Weighted clusters for the spin-1/2 Heisenberg model in a field on a bond-depleted dice lattice, J = (1, 1, 0.5), h = 0.8

Spins 1/2 sit on an infinite dice lattice with 1/4 of its bonds removed. Its 2D cell has twelve sites (A, B1 to B3, C1, C2, D1 to D6), and C2(0,1) is C2 shifted by (0,1) cells. Each cell's 18 bonds form three symmetry classes:
class 1, J₁ = 1: B1–C1, B1–C2(0,1), B2–C1, B2–C2, B3–C1(1,−1), B3–C2 (making a connected net)
class 2, J₂ = 1: A–D1, A–D2, A–D3, A–D4, A–D5, A–D6 (making six-arm stars)
class 3, J₃ = 0.5: B1–D1, B1–D2, B2–D3(−1,0), B2–D5(−1,0), B3–D4, B3–D6 (making three-site paths)
H = Σ J Sᵢ·Sⱼ − h Σ Sᶻᵢ counts each bond once, with h = 0.8 and ħ = 1. Bound the ground-state energy per site, e.

Bounds are rounded outwards (lower ones down, upper ones up), and the levels in the term-by-term sum down. Unless stated otherwise, gaps and percentages come from the printed numbers.

Let c₁, c₂, c₃ be the means of ⟨S·S⟩ over each class and m(A), m(B), m(C), m(D) those of ⟨Sᶻ⟩ over each letter's sites. Then e = 0.5 c₁ + 0.5 c₂ + 0.25 c₃ − (1/15)m(A) − 0.2 m(B) − (2/15)m(C) − 0.4 m(D). Let each bond take the field (2/15)|J| from an A site, (4/15)|J| from a B site, (4/15)|J| from a C site and (8/15)|J| from a D site. One bond splits by its total Sᶻ, with levels −0.75, 0.25, −1/60, 31/60 in class 1; −0.25 ± √0.29, −1/12, 7/12 in class 2; −0.125 ± √(0.25² + (1/15)²), −0.075, 0.325 in class 3. Term by term, e ≥ −(1/2) × 0.75 − (1/2) × 0.7886 − (1/2) × 0.3838 = −0.9612.

Any state bounds e from above. These repeat a unit along the given cell vectors, perhaps with commuting or disjoint gates on top, so that interval arithmetic can evaluate them on the infinite lattice.
optimized unit | repeated by | e ≤
twelve unentangled spins | (1,0) (0,1) | −0.4491
twelve spins with 18 commuting gates exp(−iθSᶻSᶻ), one a bond, in local axes | (1,0) (0,1) | −0.5461
one 12-site cluster | (1,0) (0,1) | −0.5360
one 16-site and one 8-site cluster joined by four 4-site and one 3-site gate | (1,0) (1,−2) | −0.5561

For Anderson's cluster bound, spread one cell's total couplings, 6 for c₁, 6 for c₂, 3 for c₃, −0.8 for m(A), −2.4 for m(B), −1.6 for m(C) and −4.8 for m(D), over the matching terms in a cluster, to make an operator W. Averaged over its symmetry copies, ⟨W⟩ = 12e in the ground state, so e ≥ λ/12 for its lowest eigenvalue λ. The weights can be tuned, and other terms added with weights that cancel over equivalent places, since neither changes that average. These are six of 50 clusters tried with tuned weights, each the best trade-off of bound and simplicity in its size range, except IV, picked as a weaker contrast:
I, a class-1 bond with three of its five neighbours and one further site: B1, C1, D1, D2, B3(−1,1), A
II, a class-1 bond with its five neighbours and one further site: B1, C1, D1, B2, D2, B3(−1,1), C2(0,1), A
III, B1 with its four neighbours and five further sites: B1, D1, D2, A, C1, C2(0,1), B2, B3(0,1), B2(0,1), B3(−1,1)
IV, C1 with its three neighbours and six further sites: C1, B1, B2, B3(−1,1), D1, D5(−1,0), D6(−1,1), A, A(−1,0), A(−1,1)
V, B1 with its four neighbours and seven further sites: B1, D1, D2, A, C1, C2(0,1), B2, B3(0,1), B2(0,1), B3(−1,1), D4, D5
VI, B1 with its four neighbours and nine further sites: B1, D1, D2, A, C1, C2(0,1), B2, B3(0,1), B2(0,1), B3(−1,1), D3(−1,1), D6(−1,1), D4, D5

The table has certified lower bounds on e, with the number of free weights in brackets. The gap is from a row's best bound to the best trial state's energy, relative to that energy's magnitude, 0.5561.
cluster | sites | bonds by class | equal weights | tuned weights | added pair terms | added three-site terms | gap | seconds
I | 6 | 2+2+2 | −0.6627 | −0.6558 (5) | −0.6558 (11) | −0.6558 (17) | 18% | 0.2
II | 8 | 4+2+2 | −0.6765 | −0.6169 (9) | −0.6140 (29) | −0.6136 (75) | 10% | 1
III | 10 | 6+2+2 | −0.6532 | −0.6117 (4) | −0.6077 (12) | −0.6074 (22) | 9.2% | 0.7
IV | 10 | 3+3+3 | −0.6733 | none free | none free | none free | 21% | 0.1
V | 12 | 6+4+2 | −0.6388 | −0.5822 (6) | −0.5779 (18) | −0.5776 (34) | 3.9% | 3
VI | 14 | 6+4+4 | −0.6094 | −0.5819 (8) | −0.5778 (36) | not run | 3.9% | 18
On V, tuned weights close 68% of the gap from −0.6388, added pair terms 5.2% and added three-site terms 0.36%. The 8 sites of II beat the 10 of IV by 0.0597.

Number the sites of V from 1 to 12. Each row's terms share its weight evenly.
for | terms | equal weight | mean in a ground state of that W | tuned weight
c₁ | 1–5, 1–6 | 2 | −0.153 | 2.84
c₁ | 5–7, 6–8 | 2 | −0.451 | 1.58
c₁ | 5–10, 6–9 | 2 | −0.451 | 1.58
c₂ | 2–4, 3–4 | 3 | −0.345 | 4.07
c₂ | 4–11, 4–12 | 3 | −0.384 | 1.93
c₃ | 1–2, 1–3 | 3 | −0.434 | 3
m(A) | 4 | −0.8 | −0.313 | −0.8
m(B) | 1 | −0.48 | −0.282 | −1.75
m(B) | 7, 8 | −0.96 | 0.215 | −0.32
m(B) | 9, 10 | −0.96 | 0.215 | −0.33
m(C) | 5, 6 | −1.6 | 0.053 | −1.6
m(D) | 2, 3 | −2.4 | 0.367 | −4.9
m(D) | 11, 12 | −2.4 | 0.447 | 0.1
Equal weights let c₁ be −0.451 on 5–10 but −0.153 on the equivalent 1–5. Tuning gives these two terms the weights 0.79 and 1.4, and both means become −0.374 in a mixture of the tuned W's lowest states. For total Sᶻ = −1, 0, 1, 2, 3, W's lowest levels are −6.7853, −6.9850, −6.9853, −6.9528, −6.8434, and no other sector goes below the least of them. With these rounded weights, interval Cholesky factorization proves W ≥ −6.9854, so e ≥ −0.5822.

That optimum still tells apart operators that the lattice makes equivalent. Added terms equalize the sets (a), (b) and (c) in turn, each the best of up to four tried, using five of the twelve further free weights.
set | added terms | mean just before its turn | weight
(a) | SˣSˣ + SʸSʸ on 1–7, 1–8 | 0.150 | −0.63
(a) | SˣSˣ + SʸSʸ on 1–9, 1–10 | 0.150 | −0.45
(a) | SˣSˣ + SʸSʸ on 7–10, 8–9 | 0.221 | 1.08
(b) | Sᶻ₁Sᶻ₅, Sᶻ₁Sᶻ₆ | −0.135 | 2.31
(b) | Sᶻ₅Sᶻ₇, Sᶻ₆Sᶻ₈ | −0.145 | −0.91
(b) | Sᶻ₆Sᶻ₉, Sᶻ₅Sᶻ₁₀ | −0.145 | −1.4
(c) | SˣSˣ + SʸSʸ on 2–7, 3–8 | −0.055 | 0.13
(c) | SˣSˣ + SʸSʸ on 7–11, 8–12 | −0.091 | −0.13
The 13 earlier weights are now 2.04, 1.9, 2.06, 4.09, 1.91, 3, −0.8, −1.8, −0.33, −0.27, −1.6, −4.98, 0.18. With this rounding, W ≥ −6.9385, so e ≥ −0.5783, a gain of 0.0039. With unrounded weights, the three steps bring 69%, 26% and 5% of the gain. The table's −0.5779 comes from a separate certificate, with all 18 free weights tuned to seven decimals.

The best lower bound is the table's entry for V with added three-site terms, whose certificate isn't printed. So −0.5776 ≤ e ≤ −0.5561, which is 0.1070 to 0.1285 below the unentangled state's −0.4491. Diagonalizing 12 sites with periods (1,0) (0,1) gives an uncertified −0.5697.
uncertified mean | optimum of cluster V | best trial state | difference × coefficient in e
c₁ | −0.3685 | −0.3570 | 0.0058
c₂ | −0.3701 | −0.3272 | 0.0215
c₃ | −0.2810 | −0.3229 | −0.0105
m(A) | −0.3099 | −0.3585 | 0.0032
m(B) | −0.2297 | −0.3750 | 0.0291
m(C) | 0.2790 | 0.3756 | −0.0129
m(D) | 0.4185 | 0.4554 | −0.0148
The last column adds up to 0.0214, which differs from cluster V's gap of 0.0215 owing to rounding.

Retuning cluster V, without added terms, at other values of h gives these bounds, beside some of its uncertified means:
h | e ≥ | m(A) | m(B) | m(C) | m(D)
0.2 | −0.4859 | −0.27 | −0.25 | 0.27 | 0.37
0.4 | −0.5164 | −0.29 | −0.27 | 0.29 | 0.40
0.6 | −0.5485 | −0.30 | −0.26 | 0.29 | 0.41
1 | −0.6202 | −0.30 | 0.05 | 0.14 | 0.43
1.2 | −0.6674 | −0.31 | 0.17 | 0.08 | 0.44
1.6 | −0.7735 | −0.33 | 0.24 | 0.11 | 0.45
Used as a trial state at another h, the original ground state has energy e + (−(1/12)m(A) − 0.25 m(B) − (1/6)m(C) − 0.5 m(D))(h − 0.8), which can't be below that row's bound. Since e ≤ −0.5561, h = 1.6 gives (1/12)m(A) + 0.25 m(B) + (1/6)m(C) + 0.5 m(D) ≤ (−0.7735 + 0.5561)/(−0.8) ≤ 0.272 and h = 0.2 gives (1/12)m(A) + 0.25 m(B) + (1/6)m(C) + 0.5 m(D) ≥ (−0.4859 + 0.5561)/0.6 ≥ 0.117.